Delsarte–Yudin and Cohn–Woo three-point bounds for 14 particles on the sphere S³ with the Riesz repulsion 1/r⁴

N = 14 classical particles lie on the unit sphere in ℝ⁴, and r is the chord between two. The energy E sums 1/r⁴ over all 91 pairs, and E₀ is its minimum.

Bounds are rounded outwards (lower ones down, upper ones up) after allowing for numerical error, which can move even a round value. The percentages that pairs and triples leave or close come from the printed bounds, and shares of the slack are rounded so that they add up.

With t = x·y = 1 − r²/2, a pair has f(t) = 1/(2 − 2t)². The zonal polynomials of S³ are P₁ = t, P₂ = (4t² − 1)/3, P₃ = 2t³ − t, P₄ = (16t⁴ − 12t² + 1)/5, … By the addition theorem, each structure factor S_k = 1 + (1/7) Σ_pairs P_k(t) is a sum of squares. For h = Σ c_k P_k,
E = 98 c₀ − 7 h(1) + Σ_pairs (f − h) + 7 Σ_(k≥1) c_k S_k,
so E₀ ≥ 98 c₀ − 7 h(1) if h ≤ f and c₁, c₂, … ≥ 0.

Where should h touch f? The uniform moments are ⟨t^j⟩ = 0, 1/4, 0, 1/8, … If S₁ to S_m vanished, a particle's 13 partners would have Σ t^j = 14⟨t^j⟩ − 1 = −1, 5/2, −1, 3/4, … up to j = m. Rule m, the Gauss or Radau quadrature for these sums, puts w partners at each root t of a polynomial. As f's derivatives are nonnegative, its Hermite interpolant there is an h ≤ f. Each has c_k ≥ 0, and proves E₀ ≥ 7 Σ w f. The last column is the rule's own 1 + Σ w P_(m+1)(t), which no real configuration can make negative. All entries are calculated from the unrounded t and w.
m | polynomial | t (w) | f(t) | lower bound | S_(m+1)
1 | 13t + 1 | −1/13 (13) | 0.2156 | 19.6 | −3.2
2 | (t + 1)(8t − 1) | −1 (2.33), 1/8 (10.67) | 0.06250, 0.3265 | 25.40 | −2.6
3 | 6t² + 2t − 1 | −0.608 (5.18), 0.274 (7.82) | 0.09673, 0.4747 | 29.499 | 0
The rule for m = 4 is the same. Rule 3 has S₅ = 3.1, S₆ = 1.6, S₇ = −0.52, S₈ = 0.94, S₉ = 1.1. Imposing S_k ≥ 0 up to k = 16 gives 29.718.

For an explicit h of degree 3, round the nodes to −0.6, −0.6, 0.3, 0.3 (doubled where h is tangent). Calculated unrounded and shown to 5 decimals, f's divided differences are
order 0: 0.09766, 0.09766, 0.5102, 0.5102
order 1: 0.12207, 0.45839, 1.45773
order 2: 0.37368, 1.11038
order 3: 0.81855
h = 0.09766 + 0.12207(t + 0.6) + 0.37368(t + 0.6)² + 0.81855(t + 0.6)²(t − 0.3)
= 0.21702 + 0.57049t + 1.11038t² + 0.81855t³
= 0.49462 + 0.97977 P₁ + 0.83278 P₂ + 0.40927 P₃.
Here f − h = (t + 0.6)²(t − 0.3)² f⁽⁴⁾(ξ)/24 ≥ 0, h(1) = 2.71644 and E₀ ≥ 29.45.

Could real particles follow rule 3? Call its shells A, B. The polynomials ℓ_a = Σ ℓ_ak P_k that are 1 on shell a and 0 on the others are 0.311 − 1.1339 P₁, 0.689 + 1.1339 P₁. Sums of their products would be uniform averages, so a pair in shell c, at t, would carry 14 Σ ℓ_ak ℓ_bk P_k(t)/n_k − ℓ_a(1)δ_bc − ℓ_b(1)δ_ac triangles with the other sides a and b, where n_k = 1, 4 counts harmonics. The table uses the unrounded t and ℓ.
ab on c | Gram determinant | count
AA on A | −0.556 | 0.266
AB on A | 0.389 | 3.911
BB on A | 0.389 | 3.911
AA on B | 0.389 | 2.589
AB on B | 0.389 | 2.589
BB on B | 0.816 | 4.234
The count is positive, although a negative determinant forbids the triangle, for AA on A. About one particle, each of its B partners would see others at azimuthal cosines −0.738 (×2.589), 0.215 (×4.234), so (from the unrounded values) their structure factors on S² would start 0, 0, 0, 0.94, 3.42, 0.15, −0.28, first negative at k = 7.

For three distinct particles x, y, z let u = x·y, v = x·z, p = y·z − uv and q = (1 − u²)(1 − v²). The zonal polynomials of the azimuths about x become Q₀ = 1, Q₁ = p, Q₂ = (3p² − q)/2, Q₃ = (5p³ − 3pq)/2, Q₄ = (35p⁴ − 30p²q + 3q²)/8, Q₅ = (63p⁵ − 70p³q + 15pq²)/8, … Averaged over triples, M_k[i, j] = 12⟨u^i v^j Q_k⟩ + ⟨u^(i+j) (1 − u²)^k⟩ is positive semidefinite, by the same addition theorem, and the Gram determinant requires q ≥ p². A semidefinite program adds this up to total degree D, and interval arithmetic verifies its bound.
D | moments | nearest shells t (w) with w > 0.06, uncertified | lower bound | seconds
6 | 22 | −0.67 (3.4), −0.41 (2.1), 0.29 (7.5) | no gain | 0.2
8 | 40 | −0.67 (3.3), −0.41 (2.2), 0.29 (7.5) | no gain | 0.1
10 | 66 | −0.75 (1.4), −0.54 (3.7), −0.07 (0.7), 0.28 (5.5), 0.33 (1.6) | 29.889 | 0.3
12 | 101 | −0.71 (2.1), −0.54 (2.5), −0.33 (0.9), 0.05 (0.7), 0.3 (6.8) | 29.935 | 1.5
14 | 146 | …, −0.65 (2.4), −0.47 (2), −0.1 (0.7), 0.2 (0.9), 0.31 (6.3) | 29.947 | 5.1
16 | 203 | …, −0.51 (2.4), −0.24 (0.5), 0.05 (0.7), 0.27 (1.7), 0.31 (5.1) | 29.955 | 24

The best of 1000 numerical descents has, numerically, 4 kinds of site (6 + 3 + 3 + 2), with t from −0.716 to 0.336. Its verified energy gives 29.955 ≤ E₀ ≤ 30.103. Pairs alone leave 1.3% of the upper bound. Triples close 0% of that at D = 6, 0% at D = 8, 44.4% at D = 10, 56.4% at D = 12, 59.5% at D = 14 and 61.6% at D = 16, leaving 0.49%.

At D = 10 the gain over pairs (uncertified) falls to 13% without q ≥ p², 90% without M₀, 21% without M₁ and 14% without M₂. It stays above 95% without any one of M₃, M₄ and M₅. At D = 16, S₁ to S₇ are 0, 0, 0.023, 0.22, 2.7, 1.5, 0.10 in the relaxed optimum (where 0 means under 10⁻⁴) and 5.9×10⁻⁷, 0.00068, 0.074, 0.16, 2.7, 1.5, 0.12 in the trial. On the trial, the certificate's slack comes from M₂ (38%), penalized triangles (37%), M₁ (9%), M₀ (8%) and smaller terms (8%). No pair's slack can exceed the gap, so interval bounds on it show that a ground state has every r ≥ 0.64.